A wire network of five cells at flux 1/4 per square

· 1 2 ·
3 4 5 5

Equal digits mark the unit squares of one cell, and thin wires follow the cells' outlines. With f = 1/4 flux quanta per square, bound the lowest eigenvalue λ of (−i d/ds − a)², where a is the vector potential along a wire and junctions are Kirchhoff. In a superconductor, λ sets the Little–Parks shift of Tc.

Bounds are rounded outwards (lower ones down, upper ones up). Percentages come from the printed bounds.

From the picture's lower left corner, the junctions are at A(2, 2), B(1, 1), C(2, 1), D(3, 1), E(1, 0), F(2, 0). A ring of length P whose flux is δ from an integer costs at least (2πδ/P)². Share out each wire's kinetic energy among rings:

cells enclosed | wires | P | flux | level | share | share×level ≥
1 | AB AC BC | 4 | 1/4 | π²/64 | 1/10 | 0.015
2 | AC AD CD | 4 | 1/4 | π²/64 | 2/5 | 0.061
3 | BE BE′ | 4 | 1/4 | π²/64 | 2/5 | 0.061
4 | BC BE CF EF | 4 | 1/4 | π²/64 | 1/10 | 0.015
5 | CD CF DF | 6 | 1/2 | π²/36 | 2/5 | 0.109
1, 2 | AB AD BC CD | 6 | 1/2 | π²/36 | 1/5 | 0.054
1, 4 | AB AC BE CF EF | 6 | 1/2 | π²/36 | 3/10 | 0.082
3, 4 | BC BE′ CF EF | 6 | 1/2 | π²/36 | 1/5 | 0.054
1, 2, 3, 4, 5 | AB AD BE′ DF EF | 12 | 3/2 | π²/144 | 2/5 | 0.027

No wire's shares may exceed 1 in all, and each wire collects share×level from every ring through it. The phase θ is for later.

wire | cells beside it | ℓ | θ = 2πf∫x dy | share used | cost per probability
AB | 1 | 2 | −π/2 | 1 | 0.015 + 0.054 + 0.082 + 0.027 = 0.178
AC | 1, 2 | 1 | −π | 4/5 | 0.015 + 0.061 + 0.082 = 0.158
AD | 2 | 2 | −3π/2 | 1 | 0.061 + 0.054 + 0.027 = 0.142
BC | 1, 4 | 1 | 0 | 3/5 | 0.015 + 0.015 + 0.054 + 0.054 = 0.138
BE | 3, 4 | 1 | −π/2 | 4/5 | 0.061 + 0.015 + 0.082 = 0.158
BE′ | 3 | 3 | 0 | 1 | 0.061 + 0.054 + 0.027 = 0.142
CD | 2, 5 | 1 | 0 | 1 | 0.061 + 0.109 + 0.054 = 0.224
CF | 4, 5 | 1 | −π | 1 | 0.015 + 0.109 + 0.082 + 0.054 = 0.260
DF | 5 | 4 | −2π | 4/5 | 0.109 + 0.027 = 0.136
EF | 4 | 1 | 0 | 1 | 0.015 + 0.082 + 0.054 + 0.027 = 0.178

The cheapest wire bounds the whole, so λ ≥ 0.136, set by DF. From above, London's trial state has constant modulus. If its phase winds (0, 0, 0, 0, 1) times around the cells, its loop currents 2πj obey Kirchhoff's equations, with lengths as resistances and winding − flux as the source:

4j₁ − j₂ − j₄ = −1/4
−j₁ + 4j₂ − j₅ = −1/4
4j₃ − j₄ = −1/4
−j₁ − j₃ + 4j₄ − j₅ = −1/4
−j₂ − j₄ + 6j₅ = 1 − 1/2

Thus j ≈ (−0.1055, −0.0752, −0.0867, −0.0969, 0.0546), and Σj×(right side) ≈ 0.1184. Times 4π², over the total length 17, this gives λ ≤ 0.2750. The windings (0, 0, 0, 1, 0) give the next-lowest value, 0.4446.

Solving on each wire gives an exact count. The levels below k² number Σ⌊kℓ/π⌋ plus the negative pivots of the Hermitian matrix with diagonal Σ cot kℓ and off-diagonals −Σexp(iθ)/sin kℓ.

Here every kℓ is below π, so only the pivots count.

k | pivots, A to F | count
0.4928 | 3.19, 4.03, 4.78, 0.699, 1.83, 0.0037 | 0
0.4929 | 3.19, 4.03, 4.78, 0.698, 1.83, −0.00095 | 1

The count gives 0.242851 ≤ λ ≤ 0.242951. The rings reach 56% of that upper bound, and London's exceeds it by 13%.

The three methods at this and other fields:

flux f | rings' bound, best shares | λ | London's bound | windings
1/16 | 0.0176 | 0.0279 to 0.0280 | 0.0282 | (0, 0, 0, 0, 0)
1/8 | 0.0686 | 0.108 to 0.109 | 0.113 | (0, 0, 0, 0, 0)
3/16 | 0.105 | 0.204 to 0.205 | 0.230 | (0, 0, 0, 0, 1)
1/4 | 0.145 | 0.242851 to 0.242951 | 0.275 | (0, 0, 0, 0, 1)
3/8 | 0.0986 | 0.231 to 0.232 | 0.413 | (1, 0, 0, 0, 1)
1/2 | 0.154 | 0.225 to 0.226 | 0.443 | (0, 1, 0, 1, 1)